Raising a lower bound one operator at a time: 4 electrons in 4 orbitals of Cr(NH₃)(NH)₂

Cr(NH₃)(NH)₂, trigonal planar at the metal. Its heavy atoms lie in the xz plane. Bond lengths in Å: Cr–N6, Cr–N8 1.67. We keep 4 electrons in 4 localized ROHF/def2-SVP orbitals of the triplet, and freeze the other 46. Filled in the mean field: 1 = π(Cr–N6). Half filled: 2 = d(Cr), 3 = dxy(Cr). Empty: 4 = σ*(N6–Cr–N8).

Let a_p and b_p remove an up and a down electron from orbital p, and E_pq = a_p†a_q + b_p†b_q. Then H = Σ h_pq E_pq + ½ Σ (pq|rs) (E_pq E_rs − δ_qr E_ps) is defined by these rounded integrals, with h_pq = h_qp and (pq|rs) = (qp|rs) = (rs|pq). Any others are set to zero. That can drop small repulsion integrals. With that and the rounding, this H is only a model of the active space. Energies are in millihartree.
h11 = −1576, h22 = −1947, h33 = −1944, h44 = −1650, h12 = −8, h13 = 113, h14 = 179, h24 = 1, h34 = −16
(11|11) = 521, (11|22) = 360, (11|33) = 360, (11|44) = 386, (22|22) = 767, (22|33) = 733, (22|44) = 599, (33|33) = 787, (33|44) = 595, (44|44) = 557
(12|12) = 7, (13|13) = 17, (14|14) = 93, (23|23) = 23, (24|24) = 15, (34|34) = 24
(11|13) = 15, (11|14) = 75, (11|24) = −2, (11|34) = 23, (22|12) = 5, (22|13) = −60, (22|14) = −132, (33|12) = 4, (33|13) = −67, (33|14) = −128, (44|12) = 3, (44|13) = −36, (44|14) = −81
(12|14) = −2, (12|23) = −2, (12|24) = −7, (13|14) = 31, (13|34) = −6, (14|34) = 8

E₀ is the lowest energy of this finite-basis H for 4 electrons with total spin 1. ⟨H⟩ is linear in the moments γ_pq = ⟨E_pq⟩ and Γ(pq|rs) = ⟨E_pq E_rs⟩ − δ_qr γ_ps, the spin-free one- and two-electron reduced density matrices (RDMs). As H is real, we can take the state to be real, with γ_pq = γ_qp and Γ(pq|rs) = Γ(rs|pq) = Γ(qp|sr). Minimizing ⟨H⟩ over all values of the moments that meet a chosen set of necessary conditions is a semidefinite program, and gives a lower bound (the variational 2-RDM method, or bootstrap).

Our operators are the excitations E_pq, the triplet excitations M_pq = √6 b_p†a_q, the singlet pairs S_pq = b_q a_p + b_p a_q, the triplet pairs T_pq = √6 a_q a_p, the hole pairs S† and T†, and c_p = √2 a_p and c†. The square roots only clear fractions. Averaging a state over all directions of its spin leaves γ and Γ unchanged, so we always do so, for trial states too. Then γ and Γ determine the averages of our operators' products. Normal ordering gives
⟨E_pq†E_rs⟩ = δ_pr γ_qs + Γ(qp|rs)
⟨M_pq†M_rs⟩ = 3δ_pr γ_qs − Γ(qp|rs) − 2Γ(qs|rp)
⟨S_pq†S_rs⟩ = Γ(pr|qs) + Γ(ps|qr)
For holes, add 2δ_pq w_rs + 2δ_rs w_pq − δ_ps w_rq − δ_rq w_ps to each Γ(pq|rs), where w = δ − γ.

The N-representability conditions that we impose are:
- Sum rules, two for the number of electrons and one for the total spin: R = Σ γ_pp − 4, R_pq = Σ_r Γ(pq|rr) − 3γ_pq and V = Σ Γ(pq|qp) + 4 are zero.
- Box bounds: 0 ≤ γ_pp ≤ 2, 0 ≤ Γ(pp|qq) ≤ 4, and any other γ is within ±1 and Γ within ±2.
- ⟨A†A⟩ ≥ 0 for each single operator A above.
- The square O†O has ⟨O†O⟩ ≥ 0 for every real combination O of the operators in a chosen basis, so that their moment matrix ⟨A†B⟩ is positive semidefinite. It has a block for each type of operator, and the constant 1 counts as type E. Complete blocks give the P (S, T), Q (S†, T†) and G (E, M) conditions.

This H is small enough to diagonalize, so we do that first. To make a trial state, we take the main kets of the exact lowest state, and optimize and round their amplitudes. This trial state, which we don't normalize, gives an upper bound. In its kets, pq creates the singlet pair a_p†b_q† + a_q†b_p†, pp creates a_p†b_p†, and a lone p creates a_p†.
ψ = 100|11 2 3⟩ − 14|44 2 3⟩ − 5|11 2 4⟩ − 5|12 3 4⟩ + 5|13 2 4⟩ + 5|33 2 4⟩ − 2|14 2 3⟩
Its energy is U ≈ −4411.759, and its correlation energy, counted from its first ket, is 15.8. The orbitals hold 1.94, 1.00, 1.00 and 0.06 electrons. By the gap we mean U minus the lower bound, and by a gain or loss a rise or fall of the lower bound. We also solve with complete blocks beforehand, and use that bound and E₀ to judge our progress and decide when to stop.

We start with the operators that act only within orbitals {1, 4} or {2, 3}:
Complete blocks: c, c†
Block E: 1, E11, E14, E22, E23, E32, E33, E41, E44
Block M: M11, M14, M22, M23, M32, M33, M41, M44
Block S: all but S12, S13, S24 and S34
Block S†: all but S12†, S13†, S24† and S34†
Block T: T14, T23
Block T†: T14†, T23†
The bound is then −5312.

At each step we look for single operators or small groups that would rule out the current minimizer, and shortlist them, mainly by cheap estimates that use ψ. We try each candidate by solving again, and keep the one that raises the bound most per operator. Those that we show or work through are picked afterwards: the winner, and a sample that favours large gains and violations. Choices are made before rounding, and ties or very near ties are broken arbitrarily. Gains, losses and computed bounds follow from the rounded gaps, so a very small gain or loss shows as zero. Moments, matrix entries, weights and other diagnostics are each rounded from unrounded values, so they can disagree in the last digits, or show as zero when small. Numbers are computed in floating point unless they are called proved. Proved bounds are rounded outwards, and the windows between them come from the printed numbers, as do percentages. By the minimizer we mean the optimal moments, taken near their analytic centre if they aren't unique.

In tables, O combines the new operators, and perhaps some already in the basis, so that its square has a negative average at the minimizer.

Steps 1 and 2, showing only what we keep:
step | gap | add | O | ⟨O†O⟩ | in ψ | gain
1 | 900 | E13 | E13 + E44 | −3.8 | 0.15 | 594
2 | 306 | E34 | E34 + 0.9 E14 | −3.4 | 0.08 | 194

The dual solution is a certificate: it writes ⟨H⟩ as the bound plus nonnegative terms, such as weighted squares. A term's slack is its value in ψ, so the slacks add up to the gap and show where the bound, or ψ, falls short. In a tight certificate, an operator's square can therefore have a large weight only if the operator nearly annihilates ψ. A certificate's split into squares isn't unique, so squares that we quote in different places can come from different splits.

Step 3. The gap is 111.6. We try 30 candidates, and show 9.
Terms with most slack, taking at most one from each block: the square of E11 + 0.8 E13 + 0.42 E14 − 1.89 + … with weight 99 has 29; 6.0(2 − Γ(11|12)) has 12; 4.0(2 − Γ(11|24)) has 8.
The off-diagonal moments that lower the minimizer's energy most, relative to ψ, are γ14 = −0.27 (−0.12 in ψ; coefficient 358 in ⟨H⟩, counting every term with this moment), Γ(13|33) = 0.41 (0.01 in ψ; coefficient −134 in ⟨H⟩), Γ(13|14) = −0.85 (−0.05 in ψ; coefficient 62 in ⟨H⟩) and Γ(13|22) = 0.41 (0.00 in ψ; coefficient −120 in ⟨H⟩).
add | O | ⟨O†O⟩ | in ψ | gain
E12 | E12 − E23 | −4.0 | 0.05 | 53.6
E21 | E21 − 0.9 E23 − 0.7 E32 | −6.4 | 1.0 | 55.3
E24 | E24 + 0.8 E22 − 0.6 E11 | −4.5 | 0.19 | 8.0
E42 | E42 + 0.9 E22 − 0.7 E11 | −3.7 | 1.2 | 5.4
M12 | M12 + M14 | −13 | 0.2 | 53.9
M21 | M21 + 0.8 M11 + 0.8 M14 | −16 | 3.1 | 38.8
M24 | M11 + M24 | −11 | 0.2 | 12.1
S12 | S12 + 0.8 S22 − 0.7 S14 | −11 | 1.0 | 42.1
S34† | S11† + 0.8 S34† | −2.0 | 0.52 | 17.9
We keep E21, which moves an electron from π(Cr–N6) to d(Cr).

If a square averages to −v at the minimizer, forcing it up to zero should raise the bound by about kv²/2, where k is its stiffness. A new operator often gains more than that, since it allows other squares too. One extra solve gives the stiffness of every square: 1/k = gᵀ(∇²Φ)⁻¹g, where g is the gradient of that average with respect to the independent moments, and Φ = −μ Σ log det is the interior-point solver's barrier, summed over the blocks and scalar inequalities, at the central path's point with μ = gap/200. These estimates can be a poor guide, so we leave them out at steps where box bounds account for much of the gap.

Step 4. The gap is 56.3. We try 27 candidates, and show 11.
Terms with most slack: the square of E11 + 0.74 E13 + 0.42 E14 − 1.84 + … with weight 108 has 29; 4.0(2 − Γ(11|24)) has 8.
(a) The minimizer has Γ(34|44) = 0.17 (0.01 in ψ; coefficient 0 in ⟨H⟩) and Γ(13|44) = 0.25 (0.00 in ψ; coefficient −72 in ⟨H⟩). For A = M34, B = M44 and C = M14,
⟨A†A⟩ = 3γ44 − 2Γ(33|44) − Γ(34|43) = 0.40
⟨A†B⟩ = −3Γ(34|44) = −0.50, ⟨B†B⟩ = 3γ44 − 3Γ(44|44) = 0.40
⟨A†C⟩ = −2Γ(13|44) − Γ(14|43) = −0.43, ⟨B†C⟩ = −3Γ(14|44) = −0.24, ⟨C†C⟩ = 3γ44 − 2Γ(11|44) − Γ(14|41) = 0.47
So O = A + 0.9B + 0.8C has ⟨O†O⟩ = −0.91, against 0.12 in ψ.
Adding M34 would give the enlarged matrix the lowest eigenvalue −0.49, whose eigenvector's square has stiffness 0.91, which suggests a gain of 0.1. It gains 3.5.
(b) The minimizer has Γ(13|14) = −0.85 (−0.05 in ψ; coefficient 62 in ⟨H⟩). For A = E14, B = E31, C = E33 and D = E11,
⟨A†A⟩ = γ44 + Γ(14|41) = 0.25
⟨A†B⟩ = Γ(13|14) = −0.85, ⟨B†B⟩ = γ11 + Γ(13|31) = 1.26
⟨A†C⟩ = Γ(14|33) = −0.25, ⟨B†C⟩ = γ13 + Γ(13|33) = 0.66, ⟨C†C⟩ = γ33 + Γ(33|33) = 1.01
⟨A†D⟩ = γ14 + Γ(11|14) = −0.59, ⟨B†D⟩ = Γ(11|13) = 0.08, ⟨C†D⟩ = Γ(11|33) = 1.75, ⟨D†D⟩ = γ11 + Γ(11|11) = 3.32
So O = A + 0.7B − 0.7C + 0.5D has ⟨O†O⟩ = −1.1, against 0.47 in ψ.
Adding E31 would give eigenvalue −0.57 and stiffness 210, so we expect 34. It gains 25.4.
Gains from other candidates: M12 → 8.8; M13 → 21.6; M21 → 3.6; M24 → 4.0; M31 → 19.5; S12 → 9.0; S24 → 0.7; S34† → 17.8; T34 → 0.3.
We keep E31, which moves an electron from π(Cr–N6) to dxy(Cr).

Step 5. The gap is 30.9. We try 25 candidates, and show 10.
Terms with most slack: the square of E11 + 0.65 E14 + 0.46 E13 − 1.73 + … with weight 121 has 11; 4.0(2 − Γ(11|24)) has 8.
(a) The minimizer has Γ(11|24) = 2 (0.00 in ψ; coefficient −4 in ⟨H⟩), Γ(12|41) = 1.16 (0.00 in ψ; coefficient −4 in ⟨H⟩), Γ(11|22) = 1.86, Γ(11|44) = 0.08, Γ(12|21) = −1.00 and Γ(14|41) = −0.01. For O = S14 − 0.9 S12,
⟨O†O⟩ = [Γ(11|44) + Γ(14|41)] + 0.81[Γ(11|22) + Γ(12|21)] − 1.8[Γ(11|24) + Γ(12|41)] = 0.07 + 0.70 − 5.69 = −4.92, against 0.82 in ψ.
Adding S12 gains 9.5.
(b) The minimizer has Γ(14|34) = −0.158 (0.00 in ψ; coefficient 16 in ⟨H⟩), Γ(11|13) = −0.30 (−0.01 in ψ; coefficient 30 in ⟨H⟩), Γ(11|11) = 1.80, Γ(11|33) = 1.85, Γ(13|31) = −0.72, Γ(14|14) = −0.33 and Γ(44|44) = 0.086. For O = S44 + 0.4 S13 + 0.2 S11,
⟨O†O⟩ = 2Γ(44|44) + 0.16[Γ(11|33) + Γ(13|31)] + 0.08Γ(11|11) + 1.6Γ(14|34) + 0.8Γ(14|14) + 0.32Γ(11|13) = 0.172 + 0.181 + 0.144 − 0.253 − 0.264 − 0.096 = −0.116, against 0.17 in ψ.
Adding S13 gains 1.6.
(c) The minimizer has Γ(11|24) = 2 (0.00 in ψ; coefficient −4 in ⟨H⟩) and Γ(12|41) = 1.16 (0.00 in ψ; coefficient −4 in ⟨H⟩). For A = S12† and B = S14†,
⟨A†A⟩ = 2 − γ11 − γ22 + Γ(11|22) + Γ(12|21) = 0.00
⟨A†B⟩ = −γ24 + Γ(11|24) + Γ(12|41) = 3.53, ⟨B†B⟩ = 2 − γ11 − γ44 + Γ(11|44) + Γ(14|41) = 0.06
So O = A − B has ⟨O†O⟩ = −7.0, against 0.07 in ψ.
Adding S12† gains 11.6.
Gains from other candidates: E12 → 3.0; E42 → 6.2; M12 → 9.5; M21 → 4.4; M24 → 6.9; M31 → 4.2; T34 → 0.1.
We keep S12†, which puts a singlet pair into π(Cr–N6) and d(Cr).

Step 6. The gap is 19.33. We try 26 candidates, and show 7.
Off the diagonal, the energy is lowered most by γ13 = −0.08 (0.00 in ψ; coefficient 226 in ⟨H⟩), Γ(13|44) = 0.18 (0.00 in ψ; coefficient −72 in ⟨H⟩), Γ(13|14) = −0.19 (−0.05 in ψ; coefficient 62 in ⟨H⟩) and Γ(14|14) = −0.35 (−0.27 in ψ; coefficient 93 in ⟨H⟩).
The minimizer has Γ(11|13) = −0.27 (−0.01 in ψ; coefficient 30 in ⟨H⟩), γ11 = 1.86, γ13 = −0.08, γ33 = 1.00, Γ(11|11) = 1.80, Γ(11|33) = 1.87 and Γ(13|31) = −0.75. For O = M13 − 0.9 M11,
⟨O†O⟩ = [3γ33 − 2Γ(11|33) − Γ(13|31)] + 0.81[3γ11 − 3Γ(11|11)] − 1.8[3γ13 − 3Γ(11|13)] = 0.01 + 0.15 − 1.03 = −0.87, against 0.083 in ψ.
Adding M13 would give eigenvalue −0.55 and stiffness 23, so we expect 3.5. It gains 3.40.
Other candidates:
add | lowest eigenvector of the enlarged matrix | eigenvalue −v | eigenvector's square in ψ | k | kv²/2 | gain
E42 | 0.5 E44 − 0.5 E42 + 0.4 E11 − 0.4 E22 + … | −0.32 | 0.25 | 0.10 | 0.01 | 0.01
S24 | 0.7 S24 − 0.4 S44 − 0.4 S22 − 0.2 S23 + … | −0.24 | 0.025 | 0.039 | <0.01 | 0.19
S13† | 0.7 S11† + 0.6 S13† − 0.2 S22† + 0.2 S44† + … | −0.37 | 0.043 | 52 | 3.6 | 7.48
T34 | 0.7 T14 − 0.7 T34 − 0.1 T23 | −0.10 | 0.10 | 2.2 | 0.01 | 0.20
T12†, T13†, T34† | 0.8 T14† + 0.5 T13† − 0.4 T12† − 0.1 T34† + … | −0.27 | 0.081 | 1.4 | 0.05 | 2.48
T13† | 0.7 T13† + 0.7 T14† + … | −0.11 | 0.027 | 180 | 1.1 | 1.67
We keep S13†, which puts a singlet pair into π(Cr–N6) and dxy(Cr). Since S13† puts an electron into the nearly full π(Cr–N6), it nearly annihilates ψ, and its square averages to only 0.046 there. The new certificate has S13† in the square of S11† + 0.64 S14† + 0.26 S13† + 0.11 S44† + …, with weight 72, and its cross terms with S13† supply 25 of the coefficient 46 of Γ(11|34) in ⟨H⟩.

Step 7. The gap is 11.85. We try 23 candidates.
Terms with most slack: the square of E14 + 0.3 E11 + 0.28 E31 − 0.46 + … with weight 96 has 4.8; the square of M14 − 0.56 M11 − 0.39 M44 + 0.19 M22 + … with weight 19 has 1.9.
As a check, we then solve for each operator not yet in block E, with these gains: E12 → 0.43; E24 → 1.81; E42 → 0.19; E43 → 1.04.
And for each not yet in block M: M12 → 0.26; M13 → 2.33; M21 → 0.29; M24 → 0.24; M31 → 5.65; M34 → 0.36; M42 → 0.03; M43 → 0.01.
And for each not yet in block S: S12 → 0.48; S13 → 0.08; S24 → 0.30; S34 → 2.39.
And for each not yet in block S†: S24† → 1.15; S34† → 6.03.
And for each not yet in block T: T12 → 0.48; T13 → 0.00; T24 → 0.00; T34 → 0.00.
And for each not yet in block T†: T12† → 0.28; T13† → 0.78; T24† → 0.00; T34† → 0.26.
The best of these is also the best of our candidates. We keep S34†, which puts a singlet pair into dxy(Cr) and σ*(N6–Cr–N8).

Step 8. The gap is 5.82. We try 22 candidates, and show 7.
Terms with most slack: the square of M14 − 0.59 M11 − 0.26 M44 − 0.12 M41 + … with weight 35 has 1.6; the square of E34 − 0.34 E44 + 0.3 E23 + 0.43 + … with weight 19 has 1.4; the square of S11† − 0.29 S14† + 0.18 S44† + 0.16 S13† + … with weight 72 has 0.7.
The minimizer has Γ(12|41) = −1.00 (0.00 in ψ; coefficient −4 in ⟨H⟩), γ22 = 1.00, γ24 = 0.26, γ44 = 0.09, Γ(12|21) = −0.98 and Γ(14|41) = 0.01. For O = E12 + E14,
⟨O†O⟩ = [γ22 + Γ(12|21)] + [γ44 + Γ(14|41)] + 2[γ24 + Γ(12|41)] = 0.02 + 0.10 − 1.48 = −1.36, against 0.11 in ψ.
Adding E12 would give eigenvalue −0.71 and stiffness 2.3, so we expect 0.58. It gains 0.31.
Other candidates:
add | eigenvector | −v | in ψ | k | kv²/2 | gain
E24 | 0.8 E24 + 0.4 E22 − 0.3 E11 + 0.3 E44 + … | −1.0 | 0.13 | 0.40 | 0.20 | 1.22
M24 | 0.7 M24 − 0.5 M44 − 0.3 M22 − 0.2 M11 + … | −2.2 | 0.39 | 0.051 | 0.12 | 0.69
M34 | 0.7 M44 + 0.5 M34 + 0.4 M14 + 0.3 M11 + … | −0.052 | 0.048 | 5.8 | 0.01 | 0.26
M43 | 0.8 M44 − 0.6 M14 + 0.2 M43 + 0.1 M41 + … | −0.076 | 0.092 | 6.7 | 0.02 | 0.28
S34 | 0.7 S23 − 0.7 S34 + 0.1 S22 + 0.05 S44 + … | −0.28 | 0.012 | 20 | 0.78 | 0.58
T12† | 0.7 T14† − 0.7 T12† + … | −1.4 | 0.05 | 0.57 | 0.56 | 0.28
We keep E24, which moves an electron from σ*(N6–Cr–N8) to d(Cr). Since E24 takes an electron from the nearly empty σ*(N6–Cr–N8), it nearly annihilates ψ, and its square averages to only 0.020 there. The new certificate has E24 in the square of E24 − 0.1 E21 − 0.06 E32 − 0.017 E11 + …, with weight 20, and its cross terms with E24 supply −0.68 of the coefficient −4 of Γ(11|24) in ⟨H⟩.

Step 9. The gap is 4.60. We try 23 candidates, and show 7.
(a) The minimizer has Γ(13|34) = 0.28 (0.17 in ψ; coefficient −12 in ⟨H⟩) and Γ(13|14) = −0.10 (−0.05 in ψ; coefficient 62 in ⟨H⟩). For A = M14, B = M41, C = M31 and D = M33,
⟨A†A⟩ = 3γ44 − 2Γ(11|44) − Γ(14|41) = 0.1873
⟨A†B⟩ = −3Γ(14|14) = 0.866, ⟨B†B⟩ = 3γ11 − 2Γ(11|44) − Γ(14|41) = 5.72
⟨A†C⟩ = −3Γ(13|14) = 0.307, ⟨B†C⟩ = −2Γ(11|34) − Γ(13|41) = 0.28, ⟨C†C⟩ = 3γ11 − 2Γ(11|33) − Γ(13|31) = 2.83
⟨A†D⟩ = −2Γ(13|34) − Γ(14|33) = −0.427, ⟨B†D⟩ = −2Γ(13|34) − Γ(14|33) = −0.43, ⟨C†D⟩ = 3γ13 − 3Γ(13|33) = −0.07, ⟨D†D⟩ = 3γ33 − 3Γ(33|33) = 2.97
So O = A − 0.14B − 0.1C + 0.1D has ⟨O†O⟩ = −0.011, against 0.020 in ψ.
Adding M31 would give eigenvalue −0.025 and stiffness 1200, so we expect 0.38. It gains 0.73.
(b) The minimizer has Γ(44|44) = 0.067 (0.038 in ψ). For A = M44, B = M41 and C = M43,
⟨A†A⟩ = 3γ44 − 3Γ(44|44) = 0.038
⟨A†B⟩ = 3γ14 − 3Γ(14|44) = −0.46, ⟨B†B⟩ = 3γ11 − 2Γ(11|44) − Γ(14|41) = 5.72
⟨A†C⟩ = 3γ34 − 3Γ(34|44) = −0.34, ⟨B†C⟩ = 3γ13 − 2Γ(13|44) − Γ(14|43) = −0.11, ⟨C†C⟩ = 3γ33 − 2Γ(33|44) − Γ(34|43) = 2.89
So O = A + 0.1B + 0.1C has ⟨O†O⟩ = −0.038, against 0.049 in ψ.
Adding M43 would give eigenvalue −0.067 and stiffness 150, so we expect 0.34. It gains 0.48.
Gains from other candidates: E12 → 0.07; E43 → 0.23; S13 → 0.34; S34 → 0.05; S24† → 0.59.
We keep M31, which moves an electron from π(Cr–N6) to dxy(Cr) and flips its spin.

Step 10. The gap is 3.87. We try 26 candidates, and show 10.
Slack in each block or other part of the certificate, leaving out any that rounds to zero: E 1.59, M 1.15, S 0.14, S† 0.91, T† 0.08.
Terms with most slack: the square of E34 + 0.35 E14 + 0.2 E11 − 0.18 + … with weight 21 has 0.8; the square of M14 − 0.57 M44 − 0.24 M11 − 0.16 M41 + … with weight 21 has 0.6; the square of S14† − 0.49 S11† − 0.45 S13† + 0.36 S33† + … with weight 18 has 0.5.
add | eigenvector | −v | in ψ | k | kv²/2 | gain
E43 | 0.8 E14 − 0.3 E13 + 0.3 E23 + 0.2 E43 + … | −0.038 | 0.034 | 440 | 0.32 | 0.61
M12 | 0.6 M14 − 0.6 M44 − 0.4 M12 + 0.3 M11 + … | −0.024 | 0.036 | 270 | 0.08 | 0.16
M21 | 0.9 M14 + 0.3 M11 − 0.1 M41 + 0.1 M21 + … | −0.037 | 0.049 | 390 | 0.27 | 0.27
M42 | M44 + 0.2 M11 + 0.07 M14 − 0.06 M42 + … | −0.0085 | 0.056 | 320 | 0.01 | 0.03
M43 | 0.8 M14 − 0.6 M44 − 0.2 M43 − 0.2 M41 + … | −0.10 | 0.089 | 91 | 0.46 | 0.90
S12 | 0.7 S22 − 0.6 S23 + 0.4 S14 − 0.1 S12 + … | −0.0080 | 0.013 | 520 | 0.02 | 0.06
S13 | 0.8 S44 + 0.4 S14 + 0.3 S33 + 0.3 S13 + … | −0.063 | 0.067 | 100 | 0.20 | 0.41
S24 | 0.7 S24 − 0.5 S14 − 0.4 S44 − 0.3 S22 + … | −0.030 | 0.021 | 80 | 0.04 | 0.06
S24† | 0.7 S12† + 0.6 S11† − 0.3 S24† − 0.3 S22† + … | −0.10 | 0.043 | 130 | 0.65 | 0.60
T13† | 0.9 T14† + 0.4 T13† + … | −0.015 | 0.018 | 650 | 0.07 | 0.11
We keep M43, which moves an electron from dxy(Cr) to σ*(N6–Cr–N8) and flips its spin.

Step 11. The gap is 2.971. We try 22 candidates, and show 12.
(a) The minimizer has Γ(12|21) = −1.005 (−0.95 in ψ; coefficient 7 in ⟨H⟩), Γ(12|24) = 0.24 (0.17 in ψ; coefficient −14 in ⟨H⟩), γ22 = 1.005 and Γ(24|42) = −0.05. For O = E12 − 0.2 E42,
⟨O†O⟩ = [γ22 + Γ(12|21)] + 0.04[γ22 + Γ(24|42)] − 0.4Γ(12|24) = 0.000 + 0.038 − 0.096 = −0.058, against 0.020 in ψ.
Adding E12 and E42 would give eigenvalue −0.077 and stiffness 120, so we expect 0.36. They gain 0.344, and separately they gain 0.107 and 0.100.
(b) The minimizer has Γ(12|21) = −1.00 (−0.95 in ψ; coefficient 7 in ⟨H⟩) and Γ(12|24) = 0.24 (0.17 in ψ; coefficient −14 in ⟨H⟩). For A = S12† and B = S24†,
⟨A†A⟩ = 2 − γ11 − γ22 + Γ(11|22) + Γ(12|21) = 0.002
⟨A†B⟩ = −γ14 + Γ(12|24) + Γ(14|22) = 0.25, ⟨B†B⟩ = 2 − γ22 − γ44 + Γ(22|44) + Γ(24|42) = 0.94
So O = A − 0.2B has ⟨O†O⟩ = −0.060, against 0.020 in ψ.
Adding S24† would give eigenvalue −0.12 and stiffness 84, so we expect 0.60. It gains 0.497.
(c) The minimizer has Γ(11|13) = −0.06 (−0.01 in ψ; coefficient 30 in ⟨H⟩). For A = M11, B = M13 and C = M14,
⟨A†A⟩ = 3γ11 − 3Γ(11|11) = 0.05
⟨A†B⟩ = 3γ13 − 3Γ(11|13) = 0.070, ⟨B†B⟩ = 3γ33 − 2Γ(11|33) − Γ(13|31) = 0.04
⟨A†C⟩ = 3γ14 − 3Γ(11|14) = 0.07, ⟨B†C⟩ = 3γ34 − 2Γ(11|34) − Γ(13|41) = −0.01, ⟨C†C⟩ = 3γ44 − 2Γ(11|44) − Γ(14|41) = 0.19
So O = A − 0.9B − 0.4C has ⟨O†O⟩ = −0.076, against 0.070 in ψ.
Adding M13 would give eigenvalue −0.059 and stiffness 230, so we expect 0.40. It gains 0.607.
Gains from other candidates: M12 → 0.166; M21 → 0.300; M42 → 0.078; S12 → 0.043; S24 → 0.037; S34 → 0.100; T12, T13 and T34 → 0.038; T24† → 0.022; T24† and T34† → 0.082.
We keep M13, which moves an electron from dxy(Cr) to π(Cr–N6) and flips its spin. The new certificate has M13 in the square of M14 − 0.75 M44 + 0.43 M13 − 0.2 M41 + …, with weight 19, and its cross terms with M13 supply 10 of the coefficient 62 of Γ(13|14) in ⟨H⟩.

Step 12. The gap is 2.364. We try 22 candidates, and show 9.
Slack by part: E 0.83, M 1.22, S 0.09, S† 0.22.
(a) The minimizer has Γ(12|21) = −0.981 (−0.951 in ψ; coefficient 7 in ⟨H⟩), Γ(12|24) = 0.211 (0.17 in ψ; coefficient −14 in ⟨H⟩), γ22 = 1.002 and Γ(24|42) = −0.06. For O = E12 − 0.2 E42,
⟨O†O⟩ = [γ22 + Γ(12|21)] + 0.04[γ22 + Γ(24|42)] − 0.4Γ(12|24) = 0.021 + 0.038 − 0.084 = −0.025, against 0.020 in ψ.
Adding E12 and E42 would give eigenvalue −0.053 and stiffness 63, so we expect 0.088. They gain 0.124, and separately they gain 0.010 and 0.084.
(b) The minimizer has γ24 = 0.07 (0.00 in ψ; coefficient 2 in ⟨H⟩) and Γ(12|24) = 0.21 (0.17 in ψ; coefficient −14 in ⟨H⟩). For A = S12†, B = S22† and C = S24†,
⟨A†A⟩ = 2 − γ11 − γ22 + Γ(11|22) + Γ(12|21) = 0.03
⟨A†B⟩ = −2γ12 + 2Γ(12|22) = −0.003, ⟨B†B⟩ = 4 − 4γ22 + 2Γ(22|22) = 0.00
⟨A†C⟩ = −γ14 + Γ(12|24) + Γ(14|22) = 0.21, ⟨B†C⟩ = −2γ24 + 2Γ(22|24) = −0.14, ⟨C†C⟩ = 2 − γ22 − γ44 + Γ(22|44) + Γ(24|42) = 0.94
So O = A − B − 0.4C has ⟨O†O⟩ = −0.094, against 0.069 in ψ.
Adding S24† would give eigenvalue −0.091 and stiffness 88, so we expect 0.36. It gains 0.397.
(c) The minimizer has Γ(34|44) = 0.019 (0.007 in ψ; coefficient 0 in ⟨H⟩) and Γ(34|43) = −0.060 (−0.039 in ψ; coefficient 24 in ⟨H⟩). For A = S34, B = S14 and C = S44,
⟨A†A⟩ = Γ(33|44) + Γ(34|43) = 0.011
⟨A†B⟩ = Γ(13|44) + Γ(14|43) = 0.003, ⟨B†B⟩ = Γ(11|44) + Γ(14|41) = 0.024
⟨A†C⟩ = 2Γ(34|44) = 0.038, ⟨B†C⟩ = 2Γ(14|44) = 0.044, ⟨C†C⟩ = 2Γ(44|44) = 0.114
So O = A + 0.7B − 0.6C has ⟨O†O⟩ = −0.015, against 0.019 in ψ.
Adding S34 would give eigenvalue −0.011 and stiffness 270, so we expect 0.016. It gains 0.039.
Gains from other candidates: E12 → 0.010; M12 → 0.113; M21 → 0.298; M42 → 0.046; S13 → 0.069; S24 → 0.037.
We keep S24†, which puts a singlet pair into d(Cr) and σ*(N6–Cr–N8). To see why S12† and S24† go together, note that S12†|12 3 4⟩ = −2 S24†|11 2 3⟩ and S12†|13 2 4⟩ = S24†|11 2 3⟩. In ψ, |12 3 4⟩, |13 2 4⟩ and |11 2 3⟩ have amplitudes −5, 5 and 100, so they cancel in S12† − 0.15 S24†. Its square averages to 0.020 in ψ, against 0.049 for S12† alone. The new certificate has S24† in the square of S14† + 0.79 S11† + 0.36 S12† − 0.12 S24† + …, with weight 10, and its cross terms with S24† supply −3.8 of the coefficient −4 of Γ(12|14) in ⟨H⟩.

With 12 operators added, the bound is −4413.726 and the gap is 1.967. We stop here, because little is left to gain in this way.

To judge what completing one block would gain, we can add up kv²/2 over the negative eigenvectors that it would have at the last minimizer:
block | lowest eigenvalue | Σ kv²/2 | gain
E | −0.013 | 0.021 | 0.052
M | −0.024 | 0.025 | 0.213
S | −0.010 | 0.016 | 0.156
T | 0.0031 | 0 | 0.000
T† | −0.0029 | 0.001 | 0.002
Completing every block, which gives all of P, Q and G, would leave a gap of 1.602. Adding the T1 and T2 conditions as well, ⟨O†O + OO†⟩ ≥ 0 for every cubic O, would leave 0.236.

To see which of the first 11 choices still matter, we take each out of the final basis in turn:
operators | gain when added | loss if removed now
E13 | 594 | 2.86
E34 | 194 | 0.400
E21 | 55.3 | 0.032
E31 | 25.4 | 0.169
S12† | 11.6 | 3.13
S13† | 7.48 | 3.55
S34† | 6.03 | 0.828
E24 | 1.22 | 0.992
M31 | 0.73 | 0.940
M43 | 0.90 | 1.15
M13 | 0.607 | 0.507

A cheaper search takes the candidate with the highest score per operator at each step, without trying the others. Let −v be the lowest eigenvalue that the candidate's block would have at the minimizer, and s the average in ψ of that eigenvector's square. To offset the factors √6, we divide the violations in blocks M, T and T† by 3 before comparing them. From the same start, each score picks up to 12 operators, and stops sooner if it finds no candidate that fits. These are its picks, and the gap after each:
By the violation v: S13† → 344; S12† → 291.8; S34 → 118.6; S24† → 109.9; E13 → 17.08; S24 → 15.07; S34† → 4.62; S13 → 3.93; E34 → 3.84; S12 → 3.63; E31 → 3.55; M31 → 2.758.
By the relative violation v/(v + s): S12† → 847; E13 → 262.3; T13† → 126.7; T34 → 95.6; S13 → 51.2; T12† → 51.2; S13† → 43.0; S24† → 32.7; E34 → 29.06; S24 → 28.01; E24 → 27.79; S34† → 4.52.
By their product v²/(v + s): S13† → 344; S12† → 291.8; S34 → 118.6; S24† → 109.9; E13 → 17.08; S24 → 15.07; S34† → 4.62; S13 → 3.93; E34 → 3.84; S12 → 3.63; M31 → 2.799; M43 → 2.335.
The search above left 1.967 after 12 operators.

For a proof in whole numbers, we take the conditions that we chose, and leave out operators or split blocks wherever that loses little. We then search for whole numbers near their sum-of-squares certificate for 100⟨H⟩, by lattice reduction and simulated annealing, having found nothing good enough for 10⟨H⟩, 20⟨H⟩ or 40⟨H⟩. Each Gram matrix Z below is given by its lower triangle. It is positive semidefinite, since in Gaussian elimination every pivot is positive, and so Σ Z_AB ⟨A†B⟩ ≥ 0.

1: 29602
E11: −14384 7111
E44: −13456 6663 6276
E34: −447 347 154 1579
E24: −78 44 58 5 563
E33: −1238 361 308 −194 −16 531
E13: −3451 1762 1650 164 0 −23 470
E14: −1515 695 666 −283 117 145 151 243
E23: −200 52 46 24 27 100 0 31 168
E32: 358 −135 −119 −62 −70 −90 −10 18 0 163
E31: 173 −104 −84 −147 26 29 −36 31 4 3 17
E41: −333 161 152 −18 26 16 39 37 8 0 2 7
E21: −45 22 17 31 −45 3 6 −14 2 4 −5 −2 5
Pivots: 29602, 122, 32, 392, 533, 1.2, 6.1, 22, 95, 97, 0.34, 0.16, 0.05

M14: 5884
M44: −1132 967
M11: 1192 108 440
M13: 939 −462 54 268
M41: −1013 236 −190 −177 177
M31: −499 77 −111 −72 85 43
M22: 357 −79 68 61 −62 −30 22
M33: 336 −47 78 46 −57 −29 20 20
M43: −184 97 −9 −53 35 14 −12 −9 11
Pivots: 5884, 749, 47, 11, 0.08, 0.12, 0.14, 0.15, 0.10

S33: 833
S44: 540 370
S22: 480 328 362
S11: 78 54 48 8
Pivots: 833, 20, 71, 0.10

S14†: 14943
S11†: 11245 10297
S23†: 0 −3 1449
S13†: 3953 2750 −3 1236
S33†: −361 257 −44 −413 671
S22†: −350 127 −39 −102 95 417
S12†: −198 −211 −140 5 3 50 367
S44†: 617 733 0 133 60 47 −13 65
S34†: 348 501 62 52 64 35 −26 49 44
S24†: −117 −93 −51 −31 −12 23 −65 −6 −5 21
Pivots: 14943, 1835, 1449, 163, 116, 307, 265, 0.06, 0.05, 0.10

Sum rules: −82164 R − 651 R11 + 800 R12 − 11658 R13 − 25680 R14 + 36420 R22 + 156 R23 − 92 R24 + 35471 R33 + 78 R34 + 23290 R44 + 300 V
Subtract the averages of all these from 100⟨H⟩. For example, these coefficients of 100⟨H⟩ split as follows:
γ14: 35800 = −2386 (E) + 8568 (M) − 47422 (S†) + 77040 (sum rules)
Γ(11|14): 15000 = 1712 (E) − 6012 (M) + 44980 (S†) − 25680 (sum rules)
Γ(12|21): 700 = 5 (E) − 272 (M) + 367 (S†) + 600 (sum rules)
Γ(13|31): 1700 = 487 (E) − 623 (M) + 1236 (S†) + 600 (sum rules)
Γ(14|14): 9300 = 74 (E) + 6078 (M) + 216 (S) + 2932 (S†)
Γ(14|22): −26400 = −590 (M) − 130 (S†) − 25680 (sum rules)
Γ(14|33): −25600 = 322 (E) − 346 (M) + 104 (S†) − 25680 (sum rules)
Γ(23|32): 2300 = 331 (E) − 80 (M) + 1449 (S†) + 600 (sum rules)
The remainder is −441378 − 7γ11 + 30Γ(11|44) + 138Γ(22|22) + 11Γ(22|44) + 100Γ(33|33) + 7Γ(33|44) + 15Γ(44|44), which by the box bounds is at least −441392.
So E₀ ≥ −441392/100. The computed bound was −4413.726, so this shorter proof gives up 0.194.

With the trial state, we have proved −4413.920 ≤ E₀ ≤ −4411.758, a window of 2.162, or 14% of ψ's correlation energy. Our earlier diagonalization gave E₀ ≈ −4411.983, so the lower bound is off by 1.937 and the upper by 0.225.